The equation of state of the Hubbard model on the diamond chain

Spin-½ electrons move on an infinite one-dimensional lattice with sites A, B and C in each cell. Each cell's bonds, with the far end's cell offset in brackets, are A–B, A–C, B–A(1), C–A(1). Coordination numbers are 4 for A, and 2 for B and C.

  H = −Σ_bonds t T_ij + Σ_sites U d_i,

with T_ij = Σ_σ (c†_iσ c_jσ + h.c.), n_i = n_i↑ + n_i↓ and d_i = n_i↑ n_i↓. Here t = 1 and U = 3. Let e(n) be the ground-state energy per site at n electrons per site. What do bounds on it prove about the chemical potential, the charge gap at n = 2/3 and phase separation?

Bounds are rounded outwards (lower ones down, upper ones up), the lines' intercepts down and trial values Φ up. Percentages come from the printed numbers.

Lower bounds come from Anderson's argument. In a symmetry-averaged state equivalent terms have equal means, so one cell of H − μ Σ n_i has the same mean as any cluster operator h with the same total coefficient for each type of term. That mean is at least the lowest level of h over all particle numbers. The equivalent sites are B ~ C. The coefficients are optimized on the sites A0 B0 C0 A1, and then on A0 B0 C0 A1 B1 C1 A2 B2, there with T_ij and S_i·S_j allowed on further pairs (S_i the spin at i), in 26 s a point. Sites are named by position, so B1 is site B of cell 1. Upper bounds are from matrix-product states of bond dimension up to 56. The gap between the two is given relative to the energy that the upper bound gains over uncorrelated sites, filled at random so as to minimize just the on-site terms.

At n = 2/3, with sites numbered from 1 as listed, the coefficients on four sites, at μ = 0.58, round to
  h = −4(T_12 + T_13 + T_24 + T_34)/4 + 3(d_1 + d_4)/2 + 6(d_2 + d_3)/2 − 0.58(n_1 + n_4)/2 − 1.16(n_2 + n_3)/2.
With 0, 1, 2, … electrons the lowest levels are about 0.00, −2.44, −4.477, −4.463, −4.474, −3.47, −1.85, 1.62, 5.52. The proved minimum gives e ≥ [−4.4769 + 0.58 × 2]/3 ≥ −1.106.

The table's other lower bounds, including all those on 8 sites, come from separate certificates that are not shown. Unless stated otherwise, what follows uses the better lower bound in each row. Each certificate holds at every density, as a line of slope μ below e(n).
n | lower bound, 4 sites | lower bound, 8 sites | upper bound | uncorrelated sites | gap | the better bound's line
1/6 | −0.472 | −0.461 | −0.445 | 0 | 3.6% | −0.034 − 2.567n
1/3 | −0.884 | −0.819 | −0.783 | 0 | 4.6% | −0.278 − 1.624n
1/2 | −1.202 | −1.007 | −0.956 | 0 | 5.3% | −0.806 − 0.402n
2/3 | −1.106 | −1.003 | −0.957 | 0 | 4.8% | −1.395 + 0.588n
5/6 | −1.009 | −0.901 | −0.840 | 0 | 7.3% | −1.434 + 0.639n
1 | −0.907 | −0.762 | −0.720 | 0 | 5.8% | −2.262 + 1.5n
7/6 | −0.509 | −0.401 | −0.340 | 0.500 | 7.3% | −3.156 + 2.361n
Exactly, e(0) = 0 and e(2) = 3.

Since e is convex, its slopes on either side of n lie between those of any chords to a lower and a higher density. The best chords give:
  n = 1/6: μ ≥ (−0.461 − 0)/(1/6) ≥ −2.77 and μ ≤ (−0.783 + 0.461)/(1/6) ≤ −1.93
  n = 1/3: μ ≥ (−0.819 + 0.445)/(1/6) ≥ −2.25 and μ ≤ (−0.956 + 0.819)/(1/6) ≤ −0.82
  n = 1/2: μ ≥ (−1.007 + 0.783)/(1/6) ≥ −1.35 and μ ≤ (−0.957 + 1.007)/(1/6) ≤ 0.30
  n = 2/3: μ ≥ (−1.003 + 0.956)/(1/6) ≥ −0.29 and μ ≤ (−0.720 + 1.003)/(1/3) ≤ 0.85
  n = 5/6: μ ≥ (−0.901 + 0.957)/(1/6) ≥ 0.33 and μ ≤ (−0.720 + 0.901)/(1/6) ≤ 1.09
  n = 1: μ ≥ (−0.762 + 0.957)/(1/3) ≥ 0.58 and μ ≤ (−0.340 + 0.762)/(1/6) ≤ 2.54
  n = 7/6: μ ≥ (−0.401 + 0.720)/(1/6) ≥ 1.91 and μ ≤ (3 + 0.401)/(5/6) ≤ 4.09
The charge gap at n = 2/3, the jump of the slope, is at most 0.85 + 0.29 = 1.14. Chords cannot show that it is positive.

If two densities coexist, e is linear between them. That rules out these pairs, and any that enclose them:
  0 and 1/3: mixed with weights 1/2 and 1/2, they have energy at least −0.410, but e(1/6) ≤ −0.445;
  1/6 and 1/2: mixed with weights 1/2 and 1/2, they have energy at least −0.734, but e(1/3) ≤ −0.783;
  1/3 and 2/3: mixed with weights 1/2 and 1/2, they have energy at least −0.911, but e(1/2) ≤ −0.956;
  1/2 and 5/6: mixed with weights 1/2 and 1/2, they have energy at least −0.954, but e(2/3) ≤ −0.957;
  5/6 and 7/6: mixed with weights 1/2 and 1/2, they have energy at least −0.651, but e(1) ≤ −0.720;
  1 and 2: mixed with weights 5/6 and 1/6, they have energy at least −0.135, but e(7/6) ≤ −0.340.

At a given μ the density minimizes e − μn. A line a + sn and a trial value Φ of e − μn then require a + (s − μ)n ≤ Φ.
  At μ = −1.5 the state with n = 1/3 reaches −0.283, so n ≥ (−0.283 + 0.034)/(−2.567 + 1.5) ≥ 0.23 and n ≤ (−0.283 + 0.806)/(−0.402 + 1.5) ≤ 0.48.
  At μ = −0.5 the state with n = 1/2 reaches −0.706, so n ≥ (−0.706 + 0.278)/(−1.624 + 0.5) ≥ 0.38 and n ≤ (−0.706 + 1.395)/(0.588 + 0.5) ≤ 0.64.
  At μ = 0.5 the state with n = 2/3 reaches −1.290, so n ≥ (−1.290 + 0.806)/(−0.402 − 0.5) ≥ 0.53 and n ≤ (−1.290 + 2.262)/(1.5 − 0.5) ≤ 0.98.
  At μ = 1.5 the state with n = 1 reaches −2.220, so n ≥ (−2.220 + 1.434)/(0.639 − 1.5) ≥ 0.91 and n ≤ (−2.220 + 3.156)/(2.361 − 1.5) ≤ 1.09.